Completing the square for H₈⁷⁺ as a piece of the square lattice

Nuclei 1–8, each of charge 1, are fixed in the xy plane at (0,0), (0,1), (0,2), (1,0), (1,2), (2,0), (2,1) and (2,2), in units of 0.6. An electron in ℝ³, at distances r₁, …, r₈ from them, has H = −½Δ − 1/r₁ − … − 1/r₈ in atomic units. We bound its ground energy E from below by an inequality that holds point by point.

Bounds are rounded outwards (lower ones down, upper ones up), and the proved floor on W also leaves a small margin. Gaps, and the percentages of them closed, come from the printed numbers.

For any real vector field F, ‖∇ψ + Fψ‖² ≥ 0 shows that E is at least the infimum of W = V + ½div F − ½|F|², V being H's potential. With unit vectors uᵢ pointing away from the nuclei, div uᵢ = 2/rᵢ. So F = u₁ + u₂ + u₃ + u₄ + u₅ + u₆ + u₇ + u₈ cancels V exactly, but reaches |F| = 8 far away and proves only E ≥ −32.

The point group D₄h makes the sites within {1,3,6,8} and {2,4,5,7} equivalent. The distances are
site | to 1 | to 2 | to 3 | to 4 | to 5 | to 6 | to 7 | to 8
1 | 0 | 0.6 | 1.2 | 0.6 | 1.34 | 1.2 | 1.34 | 1.70
2 | 0.6 | 0 | 0.6 | 0.849 | 0.849 | 1.34 | 1.2 | 1.34

Keep those cusps but let F = Σ fᵢuᵢ weaken with tᵢ = rᵢ/(rᵢ + 0.8). Then V + ½div F = Σ [(fᵢ − Zᵢ)/rᵢ + ½uᵢ·∇fᵢ], Zᵢ being the charges. Tuning the coefficients, and then searching among round ones nearby, gives
f₁ = 1 − 1.1t₁ − 3.2t₁² + 0.3t₁(t₂+t₄) + 0.2t₁(t₃+t₆) − 0.7t₁(t₅+t₇) + 0.3t₁t₈,
f₂ = 1 − 2.5t₂ − 0.7t₂² + 0.4t₂(t₁+t₃) + 1.9t₂(t₄+t₅) + 0.9t₂(t₆+t₈) + 0.2t₂t₇,
and the others by symmetry. Far away every t is 1, so Σ fᵢ = 4×(−3.4) + 4×4.4 = 4 and W = −8. At some nearer points, in floating point, with W from the two rounded columns before it:
point | all tᵢ | all fᵢ | V + ½div F | ½F² | W
centroid | 0.51 0.43 0.51 0.43 0.43 0.51 0.43 0.51 | −0.41 1.11 −0.41 1.11 1.11 −0.41 1.11 −0.41 | −8.262 | 0.000 | −8.262
midway 1–2 | 0.27 0.27 0.53 0.46 0.57 0.61 0.61 0.65 | 0.41 1.23 −0.54 1.17 1.07 −0.81 1.19 −0.98 | −6.972 | 0.909 | −7.881
midway 2–4 | 0.35 0.35 0.54 0.35 0.54 0.54 0.54 0.61 | 0.18 1.16 −0.54 1.16 1.08 −0.54 1.08 −0.78 | −7.993 | 0.115 | −8.108
midway 1–5 | 0.46 0.27 0.46 0.46 0.46 0.57 0.53 0.57 | −0.21 1.15 −0.21 1.06 1.06 −0.62 1.10 −0.62 | −8.146 | 0.002 | −8.148
0.8 beyond 1, seen from the centroid | 0.50 0.62 0.70 0.62 0.73 0.70 0.73 0.76 | −0.42 1.96 −1.38 1.96 1.97 −1.38 1.97 −1.67 | −3.106 | 4.528 | −7.634
At a nucleus W stays finite, but can depend on the direction of approach: −7.56 ± 0.48 at 1 and −7.92 ± 0.63 at 2. The lowest value that a search finds is −8.598, at the distances 0.74, 0.86, 1.3, 0.44, 1.1, 0.75, 0.86, 1.3 from the nuclei. Points prove nothing between them, so interval arithmetic covers space, up to symmetry, with about 70000 boxes, and proves W ≥ −8.61 in all of them and beyond. Hence E ≥ −8.61.

W is concave in the coefficients, so tuning them is a convex problem. The proved floors below come from unrounded coefficients, tuned with a penalty on their size and a margin far away to spare boxes; the last column is the optimum without those, on sample points and uncertified. If ten million boxes give no proof, the penalty is raised, and the table counts only the last try. Gaps are measured from the top of −8.2979 ≤ E ≤ −8.2966, which 19 Sturmian shells give in 3.0 s.
terms in fᵢ | coefficients | E ≥ | gap/(−E) | boxes | time | optimum
tᵢ | 2 | −11.1 | 34% | 2000 | 0.2 s | −11.1
up to tᵢ² | 4 | −9.39 | 13% | 1000000 | 2.2 s | −9.36
up to tᵢ⁴ | 8 | −8.88 | 7.0% | 3000000 | 5.0 s | −8.84
up to tᵢ², tᵢtⱼ | 12 | −8.374 | 0.93% | 4000000 | 29 s | −8.361
up to tᵢ³, tᵢtⱼ | 14 | −8.341 | 0.54% | 4000000 | 28 s | −8.338
up to tᵢ⁴, tᵢtⱼ, tᵢ²tⱼ, tᵢtⱼ² | 32 | −8.337 | 0.49% | 2000000 | 17 s | −8.302

From the optimum −9.36, two more powers of tᵢ close 49% of the gap, and the products tᵢtⱼ instead close 94%. Leaving out one product and its symmetric partners lowers the optimum −8.361 to −8.468 for t₁t₂ (0.6 apart), −8.414 for t₁t₃ (1.2 apart), −8.378 for t₂t₇ (1.2 apart) and −8.375 for t₁t₅ (1.34 apart), but widens the fourth row's optimal gap by under a fifth for t₁t₈ (1.70 apart) or t₂t₄ (0.849 apart).